At which order in the interaction does each density-matrix bound fail? The formamidinium ion (H₂NCHNH₂⁺), (10e, 9o)

The model geometry is planar C2v, with these bond lengths in Å: each C–N 1.31; N1–H1, N2–H4 1.01; N1–H2, N2–H5 1.01; C–H3 1.09. Angles: N2–C–N1 126°, H1–N1–C 120°, H2–N1–C 123°. Dihedral: N2–C–N1–H1 180°. H is the Coulomb Hamiltonian of 10 electrons in the 9 active orbitals of a ¹A₁ CASSCF/cc-pVDZ solution, with 7 inner orbitals (4 a₁, 3 b₂) kept full. The orbitals listed are the canonical Hartree–Fock orbitals of this H. This finite model is defined by its integrals in double precision, and its lower bounds say nothing about the continuum.

Orbitals (C2v labels; main atomic weights):
1 (a₁): σ(N–H, C–H); N 2p 35%, H2/H5 1s 21%, C 2p 14%
2 (b₂): σ(N1–H2, N2–H5); N 2p 49%, H2/H5 1s 34%
3 (a₁): σ(C–H3); H3 1s 31%, C 2p 27%, H2/H5 1s 15%
4 (b₁): π(C–N); N 2p 64%, C 2p 36%
5 (a₂): nonbonding π; N 2p 99%
6 (b₁): π*(C–N); C 2p 59%, N 2p 33%
7 (a₁): σ*(C–H3); H3 1s 44%, H2/H5 1s 19%, C 2p 13%
8 (a₁): σ*(N–H, C–H); H2/H5 1s 39%, N 2p 20%, H3 1s 12%
9 (b₂): σ*(N1–H2, N2–H5); H2/H5 1s 61%, N 2p 22%

The determinant Φ with occupations |222220000⟩ lies at −149.4829 hartree. E is H's lowest singlet eigenvalue, in millihartree (mEh) from there, and −E will be called the correlation energy. Now let F be Φ's Fock operator and H(λ) = F + λ(H − F), with integrals again in double precision. E(λ) is its lowest singlet eigenvalue minus ⟨Φ|H(λ)|Φ⟩. How do the lower bounds on E(λ)/λ² depend on λ?

Energy bounds are rounded outwards (lower ones down, upper ones up). The gaps and percentages that follow come from the printed numbers.

⟨H⟩ is linear in the one- and two-electron density matrices (the moments), so its minimum under conditions that every state obeys is a lower bound, here certified in interval arithmetic. The minimizing moments are called the optimum. With annihilators a, occupations n = a†a and their total N, ⟨B†B⟩ ≥ 0 for any linear combination B of monomials aa (D), a†a† (Q) or a†a (G). For aaa (T1) or a†aa (T2), the three-electron terms cancel in ⟨B†B + BB†⟩ ≥ 0. The moments are spin-invariant, and obey the sum rules ⟨X(N − 10)⟩ = ⟨XS_z⟩ = 0 for X = 1 or a†a.

The orbital energies are −1092, −1034, −895, −796, −642, 96, 455, 537, 567 mEh. As λ → 0, E/λ² tends to the MP2 energy. In it, moving electrons i,j → a,b gives −c(x² + y² − xy)/Δ, with the repulsion integrals x = (i,a|j,b) and y = (i,b|j,a), the rise Δ in orbital energies, and c = 1, 2 or 4 orderings of the indices. The largest terms are:
5,5 → 6,6: (5,6|5,6) = 111, so −111²/1476 = −8.3
4,4 → 6,6: (4,6|4,6) = 98, so −98²/1784 = −5.4
1,2 → 8,9: (1,8|2,9) = 66 and (1,9|2,8) = 66, so −4×(66² + 66² − 66×66)/3230 = −5.4
2,5 → 6,8: (2,6|5,8) = −11 and (2,8|5,6) = −55, so −4×(11² + 55² − 11×55)/2309 = −4.4
1,3 → 7,8: (1,7|3,8) = 57 and (1,8|3,7) = 47, so −4×(57² + 47² − 57×47)/2979 = −3.7
3,3 → 7,7: (3,7|3,7) = 99, so −99²/2700 = −3.6
2,3 → 8,9: (2,8|3,9) = −44 and (2,9|3,8) = −51, so −4×(44² + 51² − 44×51)/3033 = −3.0
From unrounded integrals, all terms add up to −61.02 (uncertified).

Bounds on E/λ², from above by the numerically exact full-CI state Ψ, with each gap as a share of that correlation energy. Pauli caps each spin orbital at one electron, and – was not solved.
λ | weight of Φ | upper | D+Pauli | DQ | DG | DQG | DQG+T1 | DQG+T1+T2
1/32 | 0.99998 | −61.506 | −157012 (255179%) | −247.2 (302%) | −69.22 (13%) | −65.10 (5.8%) | −62.073 (0.92%) | –
1/16 | 0.99990 | −62.001 | −79029 (127364%) | −245.9 (297%) | −69.85 (13%) | −65.66 (5.9%) | −62.561 (0.90%) | –
1/8 | 0.9996 | −63.0212 | −40050 (63450%) | −243.4 (286%) | −71.17 (13%) | −66.82 (6.0%) | −63.576 (0.88%) | −63.0217 (0.00079%)
1/4 | 0.9982 | −65.1873 | −20535 (31402%) | −239.1 (267%) | −74.02 (14%) | −69.33 (6.4%) | −65.767 (0.89%) | −65.1898 (0.0038%)
1/2 | 0.9916 | −70.1110 | −10701 (15163%) | −234.6 (235%) | −80.72 (15%) | −75.20 (7.3%) | −70.868 (1.1%) | −70.1278 (0.024%)
1 | 0.952 | −83.2814 | −5796 (6860%) | −338 (306%) | −100.29 (20%) | −91.83 (10%) | −85.124 (2.2%) | −83.4445 (0.20%)
2 | 0.379 | −146.39 | −3502 (2292%) | −1455 (894%) | −198.3 (35%) | −174.5 (19%) | −160.51 (9.6%) | −152.42 (4.1%)
−1/2 | 0.9948 | −54.3456 | −19905 (36527%) | −368 (577%) | −60.60 (12%) | −57.92 (6.6%) | −55.258 (1.7%) | −54.3512 (0.010%)
−1 | 0.983 | −49.2198 | −11683 (23636%) | −2011 (3986%) | −55.55 (13%) | −53.82 (9.3%) | −50.845 (3.3%) | −49.2563 (0.074%)
seconds at λ = 1 | – | – | 0.1 | 0.1 | 0.2 | 0.2 | 0.6 | 4.4

If a gap in E goes as λᵖ, then doubling λ multiplies the gap in E/λ² by 2ᵖ⁻².
conditions | λ | p
D+Pauli | 1/32 to 1/16 | 2 + log₂(78966.999/156950.494) = 1.0
DQ | 1/32 to 1/16 | 2 + log₂(183.899/185.694) = 2.0
DG | 1/32 to 1/16 | 2 + log₂(7.849/7.714) = 2.0
DQG | 1/32 to 1/16 | 2 + log₂(3.659/3.594) = 2.0
DQG+T1 | 1/32 to 1/16 | 2 + log₂(0.560/0.567) = 2.0
DQG+T1+T2 | 1/4 to 1/2 | 2 + log₂(0.0168/0.0025) = 4.7
To judge by these couplings: D+Pauli fails already at first order; DQ, DG, DQG and DQG+T1 get the second-order (MP2) term wrong; DQG+T1+T2 has an error that falls much faster than λ².

An eigenvalue is the least value of a condition's mean square over B with coefficients of norm 1. These are uncertified, like the moments below (– if above −10⁻⁵).
λ | 1/8 | 1/4 | 1/2 | 1 | 2 | −1/2 | −1
G at the DQ optimum | −0.0065 | −0.025 | −0.090 | −1.6 | −3.0 | −0.16 | −2.0
T1 at the DQG optimum | −0.00005 | −0.00020 | −0.00075 | −0.0046 | −0.061 | −0.00061 | −0.0021
T2 at the DQG optimum | −0.00009 | −0.00039 | −0.0017 | −0.0095 | −0.090 | −0.0010 | −0.0045

At λ = 1/4, the DQ optimum violates G, for example on orbitals 1 [σ(N–H, C–H)] and 3 [σ(C–H3)]. Take B₁ = a†₃↓a₁↓ and B₂ = a†₁↑a₃↑.
rounded mean of | Ψ | DQ
B₁†B₁ = n₁↓(1−n₃↓) = n₁↓ − n₁↓n₃↓ | 0.0003 | −0.0004
B₂†B₂ = (1−n₁↑)n₃↑ = n₃↑ − n₁↑n₃↑ | 0.0003 | −0.0004
B₁†B₂ = a†₁↓a₃↓a†₁↑a₃↑ = a†₁↑a†₁↓a₃↓a₃↑ | 0.0001 | 0.0010
The last column's −0.0004 for B₁ is already impossible, and the cross term makes it worse. For B = B₁ − B₂, ⟨B†B⟩ = −0.0004 − 0.0004 − 2×0.0010 = −0.0028, against 0.0004 in Ψ.

At λ = 1/4, the DQG optimum violates T1, for example on orbitals 2 [σ(N1–H2, N2–H5)], 6 [π*(C–N)] and 7 [σ*(C–H3)]. Take B₁ = a₇↑a₆↑a₂↓ and B₂ = a₇↑a₆↓a₂↑ (braces are anticommutators).
rounded mean of | Ψ | DQG
{B₁†, B₁} = n₂↓n₆↑n₇↑ + (1−n₂↓)(1−n₆↑)(1−n₇↑) = 1 − n₂↓ − n₆↑ − n₇↑ + n₂↓n₆↑ + n₂↓n₇↑ + n₆↑n₇↑ | 0.00027 | 0.00005
{B₂†, B₂} = n₂↑n₆↓n₇↑ + (1−n₂↑)(1−n₆↓)(1−n₇↑) | 0.00027 | 0.00005
{B₁†, B₂} = [n₇↑ + (1−n₇↑)]a†₂↓a†₆↑a₆↓a₂↑ = a†₂↓a†₆↑a₆↓a₂↑ | 0.00002 | 0.00011
In the last column the cross term's size exceeds the Cauchy–Schwarz limit √(0.00005×0.00005) = 0.00005. For B = B₁ − B₂, ⟨B†B + BB†⟩ = 0.00005 + 0.00005 − 2×0.00011 = −0.00012, against 0.00050 in Ψ.

At λ = 1/4, the DQG optimum violates T2, for example on orbitals 2 [σ(N1–H2, N2–H5)], 3 [σ(C–H3)] and 6 [π*(C–N)]. Take B₁ = a†₃↓a₆↑a₂↓ and B₂ = a†₃↓a₆↓a₂↑.
rounded mean of | Ψ | DQG
{B₁†, B₁} = n₂↓(1−n₃↓)n₆↑ + (1−n₂↓)n₃↓(1−n₆↑) = n₃↓ − n₂↓n₃↓ + n₂↓n₆↑ − n₃↓n₆↑ | 0.00032 | 0.00003
{B₂†, B₂} = n₂↑(1−n₃↓)n₆↓ + (1−n₂↑)n₃↓(1−n₆↓) | 0.00027 | 0.00000
{B₁†, B₂} = [(1−n₃↓) + n₃↓]a†₂↓a†₆↑a₆↓a₂↑ = a†₂↓a†₆↑a₆↓a₂↑ | 0.00002 | 0.00011
In the last column B₂ has a mean square of about zero, which by Cauchy–Schwarz leaves no room for such a cross term. For B = B₁ − B₂, ⟨B†B + BB†⟩ = 0.00003 + 0.00000 − 2×0.00011 = −0.00019, against 0.00055 in Ψ.

At λ = 2, the DQ optimum violates G, for example on orbitals 3 [σ(C–H3)], 8 [σ*(N–H, C–H)] and 9 [σ*(N1–H2, N2–H5)]. Take B₁ = a†₈↑a₉↑ and B₂ = a†₃↑a₉↑.
rounded mean of | Ψ | DQ
B₁†B₁ = (1−n₈↑)n₉↑ = n₉↑ − n₈↑n₉↑ | 0.102 | −0.164
B₂†B₂ = (1−n₃↑)n₉↑ = n₉↑ − n₃↑n₉↑ | 0.031 | −0.282
B₁†B₂ = −n₉↑a†₃↑a₈↑ | 0.004 | −0.720
The last column's −0.282 for B₂ is already impossible, and the cross term makes it worse. For B = B₁ + B₂, ⟨B†B⟩ = −0.164 − 0.282 − 2×0.720 = −1.886, against 0.141 in Ψ.

At λ = −1, the DG optimum violates Q, for example on orbitals 4 [π(C–N)] and 6 [π*(C–N)]. Take B₁ = a†₆↑a†₆↓ and B₂ = a†₄↑a†₄↓.
rounded mean of | Ψ | DG
B₁†B₁ = (1−n₆↑)(1−n₆↓) = 1 − n₆↑ − n₆↓ + n₆↑n₆↓ | 0.9891 | 0.9883
B₂†B₂ = (1−n₄↑)(1−n₄↓) = 1 − n₄↑ − n₄↓ + n₄↑n₄↓ | 0.0021 | 0.0019
B₁†B₂ = a₆↓a₆↑a†₄↑a†₄↓ = a†₄↑a†₄↓a₆↓a₆↑ | 0.0454 | 0.0558
In the last column the cross term's size exceeds the Cauchy–Schwarz limit √(0.9883×0.0019) = 0.0433. For B = B₁ − 13B₂, ⟨B†B⟩ = 0.9883 + 169×0.0019 − 26×0.0558 = −0.1414, against 0.1636 in Ψ.

The DQ gap is 15 times the DG gap with repulsion (λ = 1), and 310 times it with attraction (λ = −1).